What an optimal T2′ certificate looks like

Example 1: the molecule C₃H₆NP (SMILES P=C1CNC1), in the valence orbitals of 6-31G

The molecule C₃H₆NP (SMILES P=C1CNC1, with its heavy atoms numbered from the left). Its nuclei are fixed at these points, in Å:
P −0.007 −0.096 −1.835
C2 0.033 −0.023 −0.168
C3 0.023 −1.048 0.927
N −0.166 0.028 1.908
C5 0.024 1.054 0.878
H6 −0.009 1.294 −2.022
H7 −0.812 −1.755 0.915
H8 0.956 −1.616 1.018
H9 0.502 0.045 2.67
H10 0.958 1.626 0.939
H11 −0.812 1.76 0.829
We keep 28 electrons in 26 localized RHF/6-31G valence orbitals, freeze 18 core electrons and leave out everything beyond the span of the intrinsic atomic orbitals (built on a minimal ANO-RCC basis). Filled in Hartree–Fock: 1 = sp(P), 2 = σ(P–C2), 3 = π(P–C2), 4 = σ(P–H6), 5 = σ(C2–C3), 6 = σ(C2–C5), 7 = σ(C3–N), 8 = σ(C3–H7), 9 = σ(C3–H8), 10 = sp(N), 11 = σ(N–C5), 12 = σ(N–H9), 13 = σ(C5–H10), 14 = σ(C5–H11). Empty: 15 = σ*(P–C2), 16 = π*(P–C2), 17 = σ*(P–H6), 18 = σ*(C2–C3), 19 = σ*(C2–C5), 20 = σ*(C3–N), 21 = σ*(C3–H7), 22 = σ*(C3–H8), 23 = σ*(N–C5), 24 = σ*(N–H9), 25 = σ*(C5–H10), 26 = σ*(C5–H11).

H is the Hamiltonian in these orbitals, defined by its integrals rounded to doubles, and E₀ is its lowest singlet energy, in this finite basis and not the continuum. Energies are in millihartree, measured from the Hartree–Fock energy, rounded to −512.05247 hartree. Hartree–Fock means the solution that our iterations reach, which need not be the lowest. Bounds are proved, rounding errors included, and other numbers are only computed. The bounds are rounded outwards, and the windows between them come from the printed numbers. A solve can stop short of its optimum, usually by under 0.1 millihartree, so two solves of the same program can differ slightly.

A lower bound L comes from a semidefinite program that writes H − L as a sum of squares, plus terms that vanish at this electron number and spin. The P, Q and G conditions supply the squares O†O in which O is a sum of terms a_p a_q (P), of terms a†_p a†_q (Q), or of terms a†_p a_q and a constant (G). The T2′ condition supplies (C + u)†(C + u) + (C + v)(C + v)†, whose three-body parts cancel. Here C is a sum of cubic terms a†_p a_q a_r, and u and v are sums of single annihilators. We use the doublet part of T2′, in which C has spin ½ and is a sum of terms E_pq a_r, where E_pq = a†_p↑ a_q↑ + a†_p↓ a_q↓. The dual program minimizes the energy over one- and two-electron density matrices that give the vanishing terms a zero mean and no allowed square a negative one. No real state need have these relaxed density matrices. A square's mean is a quadratic form in its coefficients, so each condition says that this form's matrix has no negative eigenvalue. To write it, we normal-order the terms with respect to Hartree–Fock, and count distinct products of spin-orbital operators as orthonormal.

An upper bound comes from a trial state, for which we try two or more choices of orbitals and starting point, suggested by a rough solve with T2′, and keep the most promising. Apart from the bound, we compute the state's second-order perturbation correction, from a random sample of its terms if there are too many to sum. After the rough solve, each solve starts near the trial state's density matrices or from an earlier solution, so a relaxed value that hardly affects the lower bound can stay too close to the trial state's.

A selected-CI trial state of about 500,000 determinants in localized orbitals gives E₀ ≤ −308.1, and second-order perturbation theory would lower its energy by 3.4. P, Q and G give E₀ ≥ −435.5, so the window between the bounds is 127.4 wide. Adding T2′ gives E₀ ≥ −315.3, a window of 7.2.

Where the energy is. The pair energy of two occupied orbitals is the mean of the terms of H that move an electron from each into the empty orbitals.
pair (a selection) | in the trial state | relaxed, with P, Q and G | relaxed, with T2′ too
2,3: σ(P–C2), π(P–C2) | −16.2 | −19.3 | −16.6
3,3: π(P–C2), π(P–C2) | −22.2 | −23.6 | −22.4
5,5: σ(C2–C3), σ(C2–C3) | −13.4 | −18.9 | −13.7
6,6: σ(C2–C5), σ(C2–C5) | −13.4 | −18.9 | −13.7
7,7: σ(C3–N), σ(C3–N) | −15.8 | −19.5 | −16.0
12,12: σ(N–H9), σ(N–H9) | −15.6 | −19.2 | −15.8
13,13: σ(C5–H10), σ(C5–H10) | −14.7 | −19.4 | −14.9

Where the slack is. The certificate isn't unique, since a conserved quantity such as N̂ times an annihilator can be moved between C and u and v. We move all of those out of C, which makes its coefficients traceless. A block's weight is the sum of its squared coefficients, its rank counts its orthogonal squares that weigh over 1 millihartree, and its slack is the mean of its squares in the trial state. The slacks add up to the window, apart from rounding. A spin multiplet of squares counts once in the rank, and in full in the weight. With T2′, the ranks can depend on how many squares our solver starts with, and need not be what the optimum requires. With P, Q and G alone:
block | rank | weight | slack
singlet P | 46 | 1400 | 4.26
triplet P | 12 | 2700 | 5.10
singlet Q | 77 | 4500 | 13.52
triplet Q | 31 | 3600 | 7.96
singlet G | 164 | 26000 | 75.50
triplet G | 85 | 8400 | 20.96
With T2′:
block | rank | weight | slack
singlet P | 13 | 730 | 0.09
triplet P | 0 | under 1 | 0.00
singlet Q | 17 | 2100 | 0.16
triplet Q | 2 | 36 | 0.00
singlet G | 14 | 2400 | 1.10
triplet G | 2 | 4.8 | 0.00
T2′ | 26 | 25000 | 5.68

Dressed annihilators. The Hartree–Fock state is annihilated by a_s if s is empty and by a†_s if s is filled. So call a_s the leading term of s, in u if s is empty and in v if it is filled. Let Z be the Gram matrix of the T2′ squares' coefficients, shared equally between the two spins, and let W be its block on the leading terms. Column s of Z W⁻¹ defines a square τ_s with the coefficient 1 on the leading term of s and 0 on the other leading terms. With no repulsion, W could be f − μ on the empty orbitals and μ − f on the filled ones, for the Fock matrix f and a Fermi level μ. The table compares them. It then gives, in thousandths, the trial state's mean of the leading term's square alone (n_s or 1 − n_s, for one spin), its mean of τ_s, and the mean of τ_s at the relaxed density matrices of P, Q and G, where a negative value is a violation. We start the solver with each W_ss near |f_ss − μ|. We stop it once the bound has settled, so a W_ss that hardly affects the bound can still be well off its optimal value.
orbital | f_ss | W_ss | leading term alone | τ_s | τ_s, relaxed
1 sp(P) | −500 | 256 | 6.0 | 0.35 | −2.1
2 σ(P–C2) | −776 | 475 | 12.7 | 0.33 | −6.4
3 π(P–C2) | −355 | 135 | 49.0 | 0.75 | −8.1
4 σ(P–H6) | −608 | 352 | 13.1 | 0.18 | −3.1
5 σ(C2–C3) | −758 | 430 | 13.6 | 0.41 | −10.0
6 σ(C2–C5) | −758 | 429 | 13.7 | 0.41 | −10.1
7 σ(C3–N) | −798 | 470 | 14.3 | 0.34 | −6.4
8 σ(C3–H7) | −682 | 400 | 11.5 | 0.25 | −5.8
9 σ(C3–H8) | −694 | 411 | 11.4 | 0.25 | −6.0
10 sp(N) | −467 | 144 | 3.5 | 0.46 | 0.0
11 σ(N–C5) | −800 | 473 | 14.2 | 0.34 | −6.4
12 σ(N–H9) | −821 | 515 | 11.1 | 0.19 | −3.5
13 σ(C5–H10) | −696 | 413 | 11.4 | 0.25 | −6.0
14 σ(C5–H11) | −684 | 402 | 11.5 | 0.25 | −5.8
15 σ*(P–C2) | 476 | 386 | 15.0 | 0.42 | −8.5
16 π*(P–C2) | 161 | 104 | 50.4 | 1.10 | −3.2
17 σ*(P–H6) | 415 | 344 | 15.0 | 0.22 | −5.8
18 σ*(C2–C3) | 602 | 461 | 13.8 | 0.39 | −10.1
19 σ*(C2–C5) | 602 | 461 | 13.9 | 0.40 | −10.0
20 σ*(C3–N) | 566 | 420 | 15.2 | 0.38 | −9.7
21 σ*(C3–H7) | 625 | 523 | 11.7 | 0.23 | −5.2
22 σ*(C3–H8) | 615 | 513 | 11.7 | 0.24 | −5.3
23 σ*(N–C5) | 567 | 422 | 15.2 | 0.38 | −9.8
24 σ*(N–H9) | 611 | 496 | 11.6 | 0.20 | −5.3
25 σ*(C5–H10) | 612 | 510 | 11.7 | 0.24 | −5.4
26 σ*(C5–H11) | 622 | 519 | 11.7 | 0.23 | −5.3

Off the diagonal:
orbitals (a selection) | f_st | W_st
7,11 (occupied) | −177 | 152
11,12 (occupied) | −150 | 131
5,6 (occupied) | −149 | 131
1,2 (occupied) | −132 | 117
19,20 (empty) | −109 | −98
15,19 (empty) | 79 | 64
16,22 (empty) | 78 | 64
16,25 (empty) | 77 | 64

Double excitations. If the state has the amplitude t on the excitation i↑ j↓ → a↑ b↓, then to first order τ_a needs the term −t E_bj a_i and τ_i the term t E_jb a_a, in order to vanish on it. First-order perturbation theory with the diagonal of f gives t = −(ai|bj)/Δ, where Δ = f_aa + f_bb − f_ii − f_jj. The trial state's counterpart is ⟨a†_a↑ a†_b↓ a_j↓ a_i↑⟩.
i,j → a,b (a selection) | (ai|bj) | Δ | first-order t | trial state | coefficient in τ_a | in τ_i
1,1 → 15,15: sp(P), sp(P) → σ*(P–C2), σ*(P–C2) | 45 | 1952 | −0.023 | −0.029 | 0.030 | −0.033
1,1 → 16,16: sp(P), sp(P) → π*(P–C2), π*(P–C2) | 35 | 1322 | −0.026 | −0.028 | 0.025 | −0.033
1,1 → 17,17: sp(P), sp(P) → σ*(P–H6), σ*(P–H6) | 43 | 1830 | −0.023 | −0.030 | 0.030 | −0.028
2,2 → 15,15: σ(P–C2), σ(P–C2) → σ*(P–C2), σ*(P–C2) | 118 | 2504 | −0.047 | −0.061 | 0.056 | −0.060
2,3 → 15,16: σ(P–C2), π(P–C2) → σ*(P–C2), π*(P–C2) | 90 | 1768 | −0.051 | −0.057 | 0.058 | −0.065
3,2 → 15,16: π(P–C2), σ(P–C2) → σ*(P–C2), π*(P–C2) | 17 | 1768 | −0.010 | −0.025 | 0.014 | −0.024
3,3 → 16,16: π(P–C2), π(P–C2) → π*(P–C2), π*(P–C2) | 118 | 1032 | −0.114 | −0.181 | 0.150 | −0.186
3,5 → 16,18: π(P–C2), σ(C2–C3) → π*(P–C2), σ*(C2–C3) | −43 | 1876 | 0.023 | 0.023 | −0.020 | 0.025
4,4 → 17,17: σ(P–H6), σ(P–H6) → σ*(P–H6), σ*(P–H6) | 133 | 2046 | −0.065 | −0.102 | 0.081 | −0.089
5,5 → 18,18: σ(C2–C3), σ(C2–C3) → σ*(C2–C3), σ*(C2–C3) | 155 | 2720 | −0.057 | −0.080 | 0.073 | −0.073
7,7 → 20,20: σ(C3–N), σ(C3–N) → σ*(C3–N), σ*(C3–N) | 171 | 2728 | −0.063 | −0.088 | 0.080 | −0.083
7,11 → 20,23: σ(C3–N), σ(N–C5) → σ*(C3–N), σ*(N–C5) | −62 | 2731 | 0.023 | 0.028 | −0.026 | 0.028
11,11 → 23,23: σ(N–C5), σ(N–C5) → σ*(N–C5), σ*(N–C5) | 171 | 2734 | −0.063 | −0.087 | 0.079 | −0.083
13,13 → 25,25: σ(C5–H10), σ(C5–H10) → σ*(C5–H10), σ*(C5–H10) | 157 | 2616 | −0.060 | −0.089 | 0.075 | −0.074
14,14 → 26,26: σ(C5–H11), σ(C5–H11) → σ*(C5–H11), σ*(C5–H11) | 158 | 2612 | −0.060 | −0.089 | 0.076 | −0.074

Other terms. These are the largest coefficients of E_pq a_r in some of the τ_s. Before each we give the integral (sr|pq), to which its product with a†_s contributes.

τ_7, led by σ(C3–N):
p,q,r | (sr|pq) | coefficient
10,10,20: sp(N), sp(N), σ*(C3–N) | −144 | 0.12
12,12,20: σ(N–H9), σ(N–H9), σ*(C3–N) | −129 | 0.11
24,24,20: σ*(N–H9), σ*(N–H9), σ*(C3–N) | −123 | 0.11
11,11,20: σ(N–C5), σ(N–C5), σ*(C3–N) | −115 | 0.09
8,8,20: σ(C3–H7), σ(C3–H7), σ*(C3–N) | 96 | −0.09
9,9,20: σ(C3–H8), σ(C3–H8), σ*(C3–N) | 96 | −0.09
21,21,20: σ*(C3–H7), σ*(C3–H7), σ*(C3–N) | 97 | −0.09
22,22,20: σ*(C3–H8), σ*(C3–H8), σ*(C3–N) | 98 | −0.09

τ_20, led by σ*(C3–N):
p,q,r | (sr|pq) | coefficient
10,10,7: sp(N), sp(N), σ(C3–N) | −144 | −0.11
12,12,7: σ(N–H9), σ(N–H9), σ(C3–N) | −129 | −0.10
7,7,20: σ(C3–N), σ(C3–N), σ*(C3–N) | 656 | 0.10
24,24,7: σ*(N–H9), σ*(N–H9), σ(C3–N) | −123 | −0.09
9,9,7: σ(C3–H8), σ(C3–H8), σ(C3–N) | 96 | 0.09
11,11,7: σ(N–C5), σ(N–C5), σ(C3–N) | −115 | −0.09
8,8,7: σ(C3–H7), σ(C3–H7), σ(C3–N) | 96 | 0.08
22,22,7: σ*(C3–H8), σ*(C3–H8), σ(C3–N) | 98 | 0.08

τ_23, led by σ*(N–C5):
p,q,r | (sr|pq) | coefficient
10,10,11: sp(N), sp(N), σ(N–C5) | 143 | 0.11
12,12,11: σ(N–H9), σ(N–H9), σ(N–C5) | 129 | 0.10
11,11,23: σ(N–C5), σ(N–C5), σ*(N–C5) | 657 | 0.10
24,24,11: σ*(N–H9), σ*(N–H9), σ(N–C5) | 123 | 0.09
7,7,11: σ(C3–N), σ(C3–N), σ(N–C5) | 115 | 0.09
13,13,11: σ(C5–H10), σ(C5–H10), σ(N–C5) | −96 | −0.09
14,14,11: σ(C5–H11), σ(C5–H11), σ(N–C5) | −96 | −0.08
25,25,11: σ*(C5–H10), σ*(C5–H10), σ(N–C5) | −98 | −0.08

How the squares rebuild H. The term a†_s↑ a†_p↓ a_q↓ a_r↑ has the coefficient (sr|pq) in H. The T2′ squares supply it through products of a cubic term with a single operator from u or v, which can carry any of the four indices, and through products of two cubic terms. Up to rounding, the parts in each row add up to the integral.
integral (a selection) | value | single s | single r | single p | single q | two cubic terms | P | Q and G
(1,3|1,16) | 35 | 9 | −2 | 10 | 6 | 0 | 0 | 10
(2,3|2,3) | 49 | 10 | 1 | 10 | 1 | 5 | 0 | 21
(2,3|15,16) | 33 | 11 | 1 | 11 | 5 | 4 | 0 | 1
(6,16|19,16) | 21 | 13 | 2 | 2 | 2 | 2 | 0 | 0
(7,10|20,10) | −26 | 1 | −3 | −13 | −2 | 1 | 0 | −10
(7,11|20,23) | −16 | −2 | −2 | −6 | −6 | 0 | 0 | 0
(7,20|7,20) | 171 | 35 | 33 | 35 | 33 | −12 | 4 | 43
(8,20|21,20) | 20 | 6 | 7 | 0 | 6 | 1 | 0 | 0
(10,12|10,12) | 38 | 3 | −12 | 3 | −12 | −8 | 0 | 64
(12,24|12,24) | 173 | 37 | 37 | 37 | 37 | −17 | 8 | 34
(15,16|15,16) | 29 | 9 | 1 | 9 | 1 | 2 | 6 | 1
(20,21|20,21) | 23 | 1 | −7 | 1 | −7 | −3 | 37 | 1

Example 2: [CH₃CH₂···H···PH₂]⁺ with H1 1.79 Å from C2 and 1.43 Å from P (singlet), in the valence orbitals of 6-31G

The definitions and methods carry over from above, with every symbol now referring to this example.

The reacting complex [CH₃CH₂···H···PH₂]⁺, with H1 1.79 Å from C2 and 1.43 Å from P, in a straight line. Its nuclei are fixed at these points, in Å:
H1 0.038 −0.243 0.406
C2 −0.012 −0.653 −1.335
C3 0.02 0.609 −2.185
H4 −0.92 −1.221 −1.527
H5 0.842 −1.289 −1.561
H6 −0.834 1.244 −1.959
H7 −0.01 0.359 −3.243
H8 0.928 1.176 −1.993
P 0.078 0.086 1.797
H10 0.034 −1.249 2.17
H11 −1.302 0.207 1.865
We keep 20 electrons in 20 localized RHF/6-31G valence orbitals, freeze 14 core electrons and leave out everything beyond the span of the intrinsic atomic orbitals (built on a minimal ANO-RCC basis). Filled in Hartree–Fock: 1 = σ(H1–P), 2 = σ(C2–C3), 3 = σ(C2–H4), 4 = σ(C2–H5), 5 = σ(C3–H6), 6 = σ(C3–H7), 7 = σ(C3–H8), 8 = sp(P), 9 = σ(P–H10), 10 = σ(P–H11). Empty: 11 = σ*(H1–P), 12 = p(C2), 13 = σ*(C2–C3), 14 = σ*(C2–H4), 15 = σ*(C2–H5), 16 = σ*(C3–H6), 17 = σ*(C3–H7), 18 = σ*(C3–H8), 19 = σ*(P–H10), 20 = σ*(P–H11).

Energies are in millihartree, measured from the Hartree–Fock energy, rounded to −420.64817 hartree.

A selected-CI trial state of about 1 million determinants in localized orbitals gives E₀ ≤ −197.5, and second-order perturbation theory would lower its energy by 0.25. P, Q and G give E₀ ≥ −276.8, so the window between the bounds is 79.3 wide. Adding T2′ gives E₀ ≥ −200.0, a window of 2.5.

Where the energy is.
pair (a selection) | in the trial state | relaxed, with P, Q and G | relaxed, with T2′ too
1,1: σ(H1–P), σ(H1–P) | −13.5 | −18.5 | −13.5
2,2: σ(C2–C3), σ(C2–C3) | −13.9 | −19.0 | −14.1
3,3: σ(C2–H4), σ(C2–H4) | −16.0 | −20.5 | −16.1
4,4: σ(C2–H5), σ(C2–H5) | −16.0 | −20.6 | −16.2
5,5: σ(C3–H6), σ(C3–H6) | −14.9 | −18.8 | −15.0
6,6: σ(C3–H7), σ(C3–H7) | −14.3 | −18.9 | −14.4
8,8: sp(P), sp(P) | −6.3 | −10.2 | −6.4
9,9: σ(P–H10), σ(P–H10) | −14.4 | −16.6 | −14.4

Where the slack is. With P, Q and G alone:
block | rank | weight | slack
singlet P | 35 | 2500 | 6.08
triplet P | 15 | 5400 | 7.04
singlet Q | 35 | 2900 | 8.94
triplet Q | 8 | 780 | 3.16
singlet G | 79 | 16000 | 41.98
triplet G | 48 | 5400 | 12.01
With T2′:
block | rank | weight | slack
singlet P | 9 | 730 | 0.07
triplet P | 0 | under 1 | 0.00
singlet Q | 13 | 1400 | 0.13
triplet Q | 0 | under 1 | 0.00
singlet G | 12 | 1700 | 0.29
triplet G | 3 | 39 | 0.01
T2′ | 21 | 18000 | 1.92

Dressed annihilators. Here W is nearly singular, so in forming the τ_s we don't count the leading term of 12.
orbital | f_ss | W_ss | leading term alone | τ_s | τ_s, relaxed
1 σ(H1–P) | −814 | 218 | 20.5 | 0.77 | −23.8
2 σ(C2–C3) | −985 | 313 | 14.6 | 0.27 | −7.7
3 σ(C2–H4) | −965 | 311 | 12.7 | 0.18 | −5.1
4 σ(C2–H5) | −964 | 311 | 12.8 | 0.17 | −5.0
5 σ(C3–H6) | −864 | 251 | 11.8 | 0.18 | −4.5
6 σ(C3–H7) | −889 | 289 | 13.8 | 0.41 | −11.0
7 σ(C3–H8) | −863 | 250 | 11.8 | 0.18 | −4.5
8 sp(P) | −674 | 105 | 22.0 | 3.09 | −42.1
9 σ(P–H10) | −816 | 211 | 13.6 | 0.31 | −5.6
10 σ(P–H11) | −816 | 210 | 13.6 | 0.31 | −5.6
11 σ*(H1–P) | 156 | 355 | 16.7 | 0.20 | −10.0
12 p(C2) | −85 | 99 | 29.5 | – | –
13 σ*(C2–C3) | 331 | 497 | 14.5 | 0.16 | −8.8
14 σ*(C2–H4) | 349 | 539 | 11.8 | 0.08 | −4.6
15 σ*(C2–H5) | 349 | 538 | 11.8 | 0.08 | −4.6
16 σ*(C3–H6) | 434 | 636 | 11.1 | 0.07 | −4.0
17 σ*(C3–H7) | 418 | 602 | 10.5 | 0.08 | −4.0
18 σ*(C3–H8) | 435 | 638 | 11.1 | 0.07 | −4.0
19 σ*(P–H10) | 211 | 407 | 15.1 | 0.08 | −5.8
20 σ*(P–H11) | 210 | 406 | 15.1 | 0.08 | −5.7

Off the diagonal:
orbitals (a selection) | f_st | W_st
8,10 (occupied) | −119 | 108
3,4 (occupied) | −119 | 114
2,3 (occupied) | −117 | 108
2,4 (occupied) | −117 | 107
11,12 (empty) | −165 | −132
12,17 (empty) | 86 | 72
12,13 (empty) | −69 | −60
12,14 (empty) | −66 | −55

Double excitations.
i,j → a,b (a selection) | (ai|bj) | Δ | first-order t | trial state | coefficient in τ_a | in τ_i
1,1 → 11,11: σ(H1–P), σ(H1–P) → σ*(H1–P), σ*(H1–P) | 114 | 1940 | −0.059 | −0.081 | 0.088 | −0.082
1,1 → 12,12: σ(H1–P), σ(H1–P) → p(C2), p(C2) | 63 | 1458 | −0.043 | −0.059 | – | −0.058
1,8 → 11,12: σ(H1–P), sp(P) → σ*(H1–P), p(C2) | −17 | 1559 | 0.011 | 0.037 | −0.013 | 0.025
1,8 → 12,12: σ(H1–P), sp(P) → p(C2), p(C2) | −14 | 1318 | 0.011 | 0.036 | – | 0.006
2,2 → 13,13: σ(C2–C3), σ(C2–C3) → σ*(C2–C3), σ*(C2–C3) | 151 | 2632 | −0.057 | −0.080 | 0.077 | −0.075
3,3 → 12,12: σ(C2–H4), σ(C2–H4) → p(C2), p(C2) | 40 | 1760 | −0.023 | −0.025 | – | −0.032
4,4 → 12,12: σ(C2–H5), σ(C2–H5) → p(C2), p(C2) | 40 | 1758 | −0.023 | −0.025 | – | −0.032
4,4 → 15,15: σ(C2–H5), σ(C2–H5) → σ*(C2–H5), σ*(C2–H5) | 159 | 2626 | −0.061 | −0.090 | 0.082 | −0.073
6,2 → 12,13: σ(C3–H7), σ(C2–C3) → p(C2), σ*(C2–C3) | −37 | 2120 | 0.017 | 0.026 | – | 0.027
6,6 → 17,17: σ(C3–H7), σ(C3–H7) → σ*(C3–H7), σ*(C3–H7) | 153 | 2614 | −0.059 | −0.086 | 0.081 | −0.046
8,8 → 11,11: sp(P), sp(P) → σ*(H1–P), σ*(H1–P) | 48 | 1660 | −0.029 | −0.047 | 0.033 | −0.044
8,8 → 12,12: sp(P), sp(P) → p(C2), p(C2) | 13 | 1178 | −0.011 | −0.029 | – | 0.029
8,8 → 19,19: sp(P), sp(P) → σ*(P–H10), σ*(P–H10) | 38 | 1770 | −0.021 | −0.027 | 0.029 | −0.019
8,8 → 20,20: sp(P), sp(P) → σ*(P–H11), σ*(P–H11) | 39 | 1768 | −0.022 | −0.027 | 0.029 | −0.019
9,9 → 19,19: σ(P–H10), σ(P–H10) → σ*(P–H10), σ*(P–H10) | 135 | 2054 | −0.066 | −0.104 | 0.090 | −0.089

Other terms.

τ_8, led by sp(P):
p,q,r | (sr|pq) | coefficient
19,19,12: σ*(P–H10), σ*(P–H10), p(C2) | 21 | −0.74
9,9,12: σ(P–H10), σ(P–H10), p(C2) | 20 | −0.74
20,20,12: σ*(P–H11), σ*(P–H11), p(C2) | 21 | −0.74
10,10,12: σ(P–H11), σ(P–H11), p(C2) | 20 | −0.74
8,8,12: sp(P), sp(P), p(C2) | 42 | −0.68
11,11,12: σ*(H1–P), σ*(H1–P), p(C2) | 12 | −0.68
1,1,12: σ(H1–P), σ(H1–P), p(C2) | −12 | −0.63
13,13,12: σ*(C2–C3), σ*(C2–C3), p(C2) | −37 | 0.55

τ_10, led by σ(P–H11):
p,q,r | (sr|pq) | coefficient
19,19,12: σ*(P–H10), σ*(P–H10), p(C2) | 3 | 0.20
9,9,12: σ(P–H10), σ(P–H10), p(C2) | 2 | 0.19
11,11,12: σ*(H1–P), σ*(H1–P), p(C2) | 1 | 0.17
1,1,12: σ(H1–P), σ(H1–P), p(C2) | −6 | 0.16
10,10,12: σ(P–H11), σ(P–H11), p(C2) | 12 | 0.15
8,8,12: sp(P), sp(P), p(C2) | 5 | 0.15
20,20,12: σ*(P–H11), σ*(P–H11), p(C2) | 9 | 0.15
10,10,20: σ(P–H11), σ(P–H11), σ*(P–H11) | −72 | 0.15

τ_20, led by σ*(P–H11):
p,q,r | (sr|pq) | coefficient
20,10,20: σ*(P–H11), σ(P–H11), σ*(P–H11) | −73 | −0.11
10,10,10: σ(P–H11), σ(P–H11), σ(P–H11) | −72 | −0.11
10,10,20: σ(P–H11), σ(P–H11), σ*(P–H11) | 523 | 0.11
10,10,8: σ(P–H11), σ(P–H11), sp(P) | 55 | 0.09
20,10,10: σ*(P–H11), σ(P–H11), σ(P–H11) | 135 | 0.09
20,20,10: σ*(P–H11), σ*(P–H11), σ(P–H11) | −73 | −0.08
8,8,10: sp(P), sp(P), σ(P–H11) | 74 | 0.07
20,20,8: σ*(P–H11), σ*(P–H11), sp(P) | 36 | 0.07

How the squares rebuild H.
integral (a selection) | value | single s | single r | single p | single q | two cubic terms | P | Q and G
(1,8|11,8) | −26 | 4 | −6 | −4 | −4 | 1 | 0 | −17
(1,11|12,11) | −39 | −5 | −18 | 0 | −24 | 8 | 1 | −1
(4,12|15,12) | 29 | 12 | 1 | 1 | 1 | 7 | 7 | 0
(4,15|4,15) | 159 | 21 | 44 | 21 | 44 | −13 | 10 | 32
(5,6|5,6) | 20 | −3 | −2 | −3 | −2 | −3 | 1 | 33
(5,16|5,16) | 158 | 15 | 51 | 15 | 51 | −18 | 7 | 36
(6,7|6,7) | 20 | −2 | −3 | −2 | −3 | −3 | 1 | 33
(6,7|17,18) | 15 | 9 | 5 | 1 | 0 | 0 | 0 | 0
(8,10|8,20) | 23 | 5 | 0 | 0 | −1 | 5 | 0 | 14
(12,13|12,13) | 29 | 0 | −1 | 0 | −1 | −2 | 33 | 1
(12,14|12,14) | 27 | 0 | −10 | 0 | −10 | −3 | 49 | 1